Four strictly correlated electrons in a dot of 16 squares

In the continuous plane, the density ρ is constant on unit squares, listed with their lowest corners: A (0,0) 0.1, B (1,0) 0.1, C (2,0) 0.1, D (3,0) 0.1, E (4,0) 0.1, F (0,1) 0.2, G (1,1) 0.3, H (3,1) 0.2, J (4,1) 0.2, K (1,2) 0.5, L (2,2) 0.4, M (3,2) 0.3, P (4,2) 0.2, Q (1,3) 0.3, R (2,3) 0.4, Y (3,3) 0.5. Pairs at distance d repel with w = 1/d. V is the least mean repulsion of any plan, a joint distribution of the 4 positions with density ρ.

Bounds on V are rounded outwards (lower ones down, upper ones up). Gaps come from the printed numbers.

With ∫rρ = (10.3, 9.3) and ∫r²ρ ≈ 58.27, the mean d² of a pair is at most (2/3)(58.27 − 192.58/4) = 6.75, which would need a fixed centre of mass. As w is falling and convex in d², V ≥ 2.309.

A plan on cell centres becomes a continuous one, with the same distances, when all particles slide together across their cells. This one gives V ≤ 2.843:
probability | cells | d² | repulsion, rounded
0.1 | AKMR | 5, 13, 13, 4, 2, 2 | 0.4472 + 0.2774 + 0.2774 + 0.5000 + 0.7071 + 0.7071 = 2.9162
0.1 | BKMR | 4, 8, 10, 4, 2, 2 | 0.5000 + 0.3536 + 0.3162 + 0.5000 + 0.7071 + 0.7071 = 3.0840
0.1 | CKPR | 5, 8, 9, 9, 2, 5 | 0.4472 + 0.3536 + 0.3333 + 0.3333 + 0.7071 + 0.4472 = 2.6217
0.1 | DKMR | 8, 4, 10, 4, 2, 2 | 0.3536 + 0.5000 + 0.3162 + 0.5000 + 0.7071 + 0.7071 = 3.0840
0.1 | EKLY | 13, 8, 10, 1, 5, 2 | 0.2774 + 0.3536 + 0.3162 + 1.0000 + 0.4472 + 0.7071 = 3.1015
0.2 | FJLY | 16, 5, 13, 5, 5, 2 | 0.2500 + 0.4472 + 0.2774 + 0.4472 + 0.4472 + 0.7071 = 2.5761
0.2 | GHQY | 4, 4, 8, 8, 4, 4 | 0.5000 + 0.5000 + 0.3536 + 0.3536 + 0.5000 + 0.5000 = 2.7072
0.1 | GLPQ | 2, 10, 4, 4, 2, 10 | 0.7071 + 0.3162 + 0.5000 + 0.5000 + 0.7071 + 0.3162 = 3.0466

For a lower bound, take any plan and round each coordinate up or down at random, independently and without bias, to a mesh of spacing h. That adds a variance of h²/6 on average, so if w″ ≤ κ the repulsion rises by at most κh²/6 for each pair and axis, or 2κh² in all. Lowering 1/d to (3c² − d²)/(2c³) for d < c makes κ = 2/c³. Whatever the plan, each cell's weight goes equally to its corners, giving node occupations m. So for any potential u on the nodes, the rounded plan costs at least the mesh bound, Σmu + min(repulsion − Σu), minimized over all their configurations. For h = 1 and c = 2.4, with an optimal u rounded:
y = 0, x = 0, 1, 2, 3, 4, 5: m = 0.025, 0.05, 0.05, 0.05, 0.05, 0.025; u = 0.012, 0.143, 0.233, 0.242, 0.131, 0
y = 1, x = 0, 1, 2, 3, 4, 5: m = 0.075, 0.175, 0.125, 0.1, 0.15, 0.075; u = 0.145, 0.393, 0.561, 0.575, 0.407, 0.159
y = 2, x = 0, 1, 2, 3, 4, 5: m = 0.05, 0.25, 0.3, 0.225, 0.225, 0.1; u = 0.229, 0.561, 0.771, 0.789, 0.582, 0.27
y = 3, x = 1, 2, 3, 4, 5: m = 0.2, 0.4, 0.4, 0.25, 0.05; u = 0.544, 0.755, 0.771, 0.574, 0.26
y = 4, x = 1, 2, 3, 4: m = 0.075, 0.175, 0.225, 0.125; u = 0.332, 0.51, 0.533, 0.366
Rounded down, Σmu is 2.192 and the minimum is 0.1876, with particles at (0, 0), (4, 2), (2, 3) and (2, 3).

Finer meshes, with upper bounds from sliding plans across cells of side h (the best of which stands for V in gap/V), give
h | nodes | c | mesh bound | 2κh², rounded up | V ≥ | V ≤ | gap/V | time
1 | 27 | 2.4 | 2.379 | 0.290 | 2.089 | 2.843 | 28% | 0.06 s
1/2 | 86 | 2 | 2.551 | 0.125 | 2.426 | 2.707 | 10% | 2 s

Averages over the finest plan (uncertified):
one electron in | the others' centre | nearest neighbour
A, around (0.5, 0.5) | (2.8, 2.7) | 2.4
B, around (1.5, 0.5) | (2.8, 2.8) | 2.3
C, around (2.5, 0.5) | (2.7, 2.8) | 2.2
D, around (3.5, 0.5) | (2.4, 2.8) | 2.5
E, around (4.5, 0.5) | (2.4, 2.8) | 2.5
F, around (0.5, 1.5) | (3.1, 2.6) | 2.0
G, around (1.5, 1.5) | (3.0, 2.8) | 1.9
H, around (3.5, 1.5) | (2.1, 2.7) | 1.9
J, around (4.5, 1.5) | (2.0, 2.6) | 2.1
K, around (1.5, 2.5) | (2.9, 2.2) | 1.6
L, around (2.5, 2.5) | (2.7, 2.3) | 1.6
M, around (3.5, 2.5) | (2.2, 2.2) | 1.7
P, around (4.5, 2.5) | (1.9, 2.3) | 2.0
Q, around (1.5, 3.5) | (3.0, 2.1) | 1.7
R, around (2.5, 3.5) | (2.5, 1.9) | 1.6
Y, around (3.5, 3.5) | (2.3, 2.0) | 1.6